Weighted clusters for the spin-1/2 Heisenberg model in a field on the body-centred tetragonal lattice, J = (1, 0.2), h = 0.8

Spins 1/2 sit on the infinite body-centred tetragonal lattice (square layers, each over the squares' centres of the last). Its 3D cell has one site (A), and A(0,0,1) is A shifted by (0,0,1) cells. Each cell's six bonds form two symmetry classes:
class 1, J₁ = 1: A–A(0,0,1), A–A(1,−1,0) (in a layer, making sheets)
class 2, J₂ = 0.2: A–A(1,0,0), A–A(0,1,0), A–A(1,0,1), A–A(0,1,1) (between layers, making a connected net)
H = Σ J Sᵢ·Sⱼ − h Σ Sᶻᵢ counts each bond once, with h = 0.8 and ħ = 1. Bound the ground-state energy per site, e.

Bounds are rounded outwards (lower ones down, upper ones up), and a tiny safety margin can shift even round values. Unless stated otherwise, gaps and percentages come from the printed numbers.

Let c₁, c₂ be the means of ⟨S·S⟩ over each class and m that of ⟨Sᶻ⟩ over the sites. Then e = 2c₁ + 0.8 c₂ − 0.8 m. Let each bond take the field (1/7)|J| from each end. One bond splits by its total Sᶻ, with levels −0.75, 0.25, 3/28, 11/28 in class 1; −0.15, 0.05, 3/140, 11/140 in class 2. Term by term, e ≥ −2 × 0.75 − 4 × 0.15 = −2.1000.

Any state bounds e from above. These repeat a unit along the given cell vectors, perhaps with commuting or disjoint gates on top, so that interval arithmetic can evaluate them on the infinite lattice.
optimized unit | repeated by | e ≤
two unentangled spins | (1,0,0) (1,−1,1) (0,1,1) | −0.5333
two spins with 12 commuting gates exp(−iθSᶻSᶻ), one a bond, in local axes | (1,0,0) (1,−1,1) (0,1,1) | −0.6656
one 14-site cluster | (2,−1,−1) (1,0,2) (0,3,1) | −0.6438
one 14-site cluster joined by three 4-site gates | (2,−1,−1) (1,0,2) (0,3,1) | −0.6814

For Anderson's cluster bound, spread one cell's total couplings, 2 for c₁, 0.8 for c₂ and −0.8 for m, over the matching terms in a cluster, to make an operator W. Averaged over its symmetry copies, ⟨W⟩ = e in the ground state, so e ≥ λ for its lowest eigenvalue λ. The weights can be tuned, and other terms added with weights that cancel over equivalent places, since neither changes that average. These are six of 50 clusters tried with tuned weights, each the best trade-off of bound and simplicity in its size range, except V, picked as a weaker contrast:
I, a triangle with two of its 22 neighbours: A, A(1,0,0), A(0,1,0), A(1,0,1), A(0,1,1)
II, a triangle with three of its 22 neighbours: A, A(1,0,0), A(0,1,0), A(0,0,−1), A(1,−1,0), A(−1,1,0)
III, A with eight of its twelve neighbours: A, A(0,0,−1), A(1,−1,0), A(−1,1,0), A(1,0,0), A(0,1,0), A(−1,0,−1), A(0,−1,−1), A(0,0,1)
IV, a class-1 bond with ten of its 18 neighbours: A, A(0,0,1), A(0,0,−1), A(0,0,2), A(−1,0,0), A(0,−1,0), A(1,0,1), A(0,1,1), A(1,−1,0), A(−1,1,0), A(1,−1,1), A(−1,1,1)
V, a class-1 square with eight of its 26 neighbours: A, A(0,0,1), A(1,−1,1), A(1,−1,0), A(1,0,0), A(−1,0,0), A(0,1,1), A(0,−1,1), A(0,−1,−1), A(1,−2,0), A(1,0,2), A(2,−1,1)
VI, a class-1 bond with ten of its 18 neighbours and two further sites: A, A(0,0,1), A(0,0,−1), A(0,0,2), A(0,0,−2), A(0,0,3), A(−1,0,0), A(0,−1,0), A(1,0,1), A(0,1,1), A(1,−1,0), A(−1,1,0), A(1,−1,1), A(−1,1,1)

The table has certified lower bounds on e, with the number of free weights in brackets. The gap is from a row's best bound to the best trial state's energy, relative to that energy's magnitude, 0.6814.
cluster | sites | bonds by class | equal weights | tuned weights | added pair terms | added three-site terms | gap | seconds
I | 5 | 4+4 | −1.0801 | −1.0001 (1) | none free | none free | 47% | 0.2
II | 6 | 4+6 | −1.1386 | −0.8670 (7) | −0.8666 (15) | −0.8654 (32) | 27% | 0.4
III | 9 | 6+12 | −1.1375 | −0.7867 (9) | −0.7852 (25) | −0.7846 (82) | 15% | 3
IV | 12 | 11+16 | −0.9579 | −0.7723 (8) | −0.7656 (26) | −0.7584 (100) | 11% | 38
V | 12 | 4+16 | −1.2683 | −1.0072 (1) | −1.0021 (3) | −1.0020 (7) | 47% | 3
VI | 14 | 13+16 | −0.9749 | −0.7691 (10) | −0.7543 (36) | not run | 11% | 21
On VI, tuned weights close 70% of the gap from −0.9749 and added pair terms 5.0%. The 9 sites of III beat the 12 of V by 0.2174.

Number the sites of IV from 1 to 12. Each row's terms share its weight evenly.
for | terms | equal weight | mean in a ground state of that W | tuned weight
c₁ | 1–2 | 2/11 | −0.324 | 0.4989
c₁ | 1–3, 2–4 | 4/11 | −0.274 | 0.4676
c₁ | 1–9, 1–10, 2–11, 2–12 | 8/11 | −0.376 | 0.9721
c₁ | 5–6, 7–8 | 4/11 | −0.745 | 0.0135
c₁ | 9–11, 10–12 | 4/11 | −0.496 | 0.0479
c₂ | 1–5, 1–6, 1–7, 1–8, 2–5, 2–6, 2–7, 2–8 | 0.4 | −0.001 | 0.6509
c₂ | 5–10, 5–12, 6–9, 6–11, 7–9, 7–11, 8–10, 8–12 | 0.4 | −0.019 | 0.1491
m | 1, 2 | −2/15 | −0.033 | −0.4898
m | 3, 4 | −2/15 | 0.394 | −0.0749
m | 5, 6, 7, 8 | −4/15 | 0.001 | −0.0464
m | 9, 10, 11, 12 | −4/15 | 0.068 | −0.1889
Equal weights let c₁ be −0.745 on 5–6 but −0.274 on the equivalent 1–3. Tuning gives these two terms the weights 0.0068 and 0.23, and both means become −0.359 in a mixture of the tuned W's lowest states. For total Sᶻ = −4, −3, −2, −1, 0, W's lowest levels are −0.6619, −0.7328, −0.7723, −0.7717, −0.7722, and no other sector goes below the least of them. With these rounded weights, interval Cholesky factorization proves W ≥ −0.7723, so e ≥ −0.7723.

That optimum still tells apart operators that the lattice makes equivalent. Added terms equalize the sets (a), (b) and (c) in turn, each the best of up to four tried, using six of the 18 further free weights.
set | added terms | mean just before its turn | weight
(a) | SˣSˣ + SʸSʸ on 1–11, 1–12, 2–9, 2–10 | 0.174 | −0.309
(a) | SˣSˣ + SʸSʸ on 3–9, 3–10, 4–11, 4–12 | 0.200 | 0.309
(b) | Sᶻ₁Sᶻ₂ | −0.109 | 0.63
(b) | Sᶻ₂Sᶻ₄, Sᶻ₁Sᶻ₃ | −0.114 | −0.149
(b) | Sᶻ₁Sᶻ₉, Sᶻ₂Sᶻ₁₁, Sᶻ₁Sᶻ₁₀, Sᶻ₂Sᶻ₁₂ | −0.109 | −0.439
(b) | Sᶻ₅Sᶻ₆, Sᶻ₇Sᶻ₈ | −0.081 | −0.008
(b) | Sᶻ₉Sᶻ₁₁, Sᶻ₁₀Sᶻ₁₂ | −0.105 | −0.034
(c) | SˣSˣ + SʸSʸ on 1–4, 2–3 | 0.155 | −0.175
(c) | SˣSˣ + SʸSʸ on 9–10, 11–12 | 0.171 | 0.175
The eleven earlier weights are now 0.286, 0.527, 1.134, 0.019, 0.034, 0.713, 0.087, −0.471, −0.094, −0.032, −0.203. With this rounding, W ≥ −0.7688, so e ≥ −0.7688, a gain of 0.0035. With unrounded weights, the three steps bring 43%, 20% and 38% of the gain (101% in all, owing to rounding). The table's −0.7656 comes from a separate certificate, with all 26 free weights tuned to seven decimals.

The best lower bound is the table's entry for VI with added pair terms, whose certificate isn't printed. So −0.7543 ≤ e ≤ −0.6814, which is 0.1481 to 0.2210 below the unentangled state's −0.5333. Diagonalizing 15 sites with periods (2,1,2) (2,−1,−1) (1,−2,1) gives an uncertified −0.5891, which the upper bound rules out for the infinite lattice.
uncertified mean | optimum of cluster VI | best trial state | difference × coefficient in e
c₁ | −0.3490 | −0.3177 | 0.0626
c₂ | −0.0202 | 0.0038 | 0.0192
m | 0.0502 | 0.0615 | −0.0090
The last column adds up to 0.0728, which differs from cluster VI's gap of 0.0729 owing to rounding.

Retuning cluster IV, without added terms, at other values of h gives these bounds, beside its uncertified means:
h | e ≥ | c₁ | c₂ | m
0.2 | −0.7569 | −0.37 | −0.02 | 0.005
0.4 | −0.7590 | −0.37 | −0.02 | 0.02
0.6 | −0.7639 | −0.36 | −0.02 | 0.03
1 | −0.7845 | −0.35 | −0.01 | 0.07
1.2 | −0.8006 | −0.34 | −0.01 | 0.09
1.6 | −0.8445 | −0.32 | −0.004 | 0.12
Used as a trial state at another h, the original ground state has energy e + (−m)(h − 0.8), which can't be below that row's bound. Since e ≤ −0.6814, h = 1.6 gives m ≤ (−0.8445 + 0.6814)/(−0.8) ≤ 0.204 and h = 0.2 gives m ≥ (−0.7569 + 0.6814)/0.6 ≥ −0.126.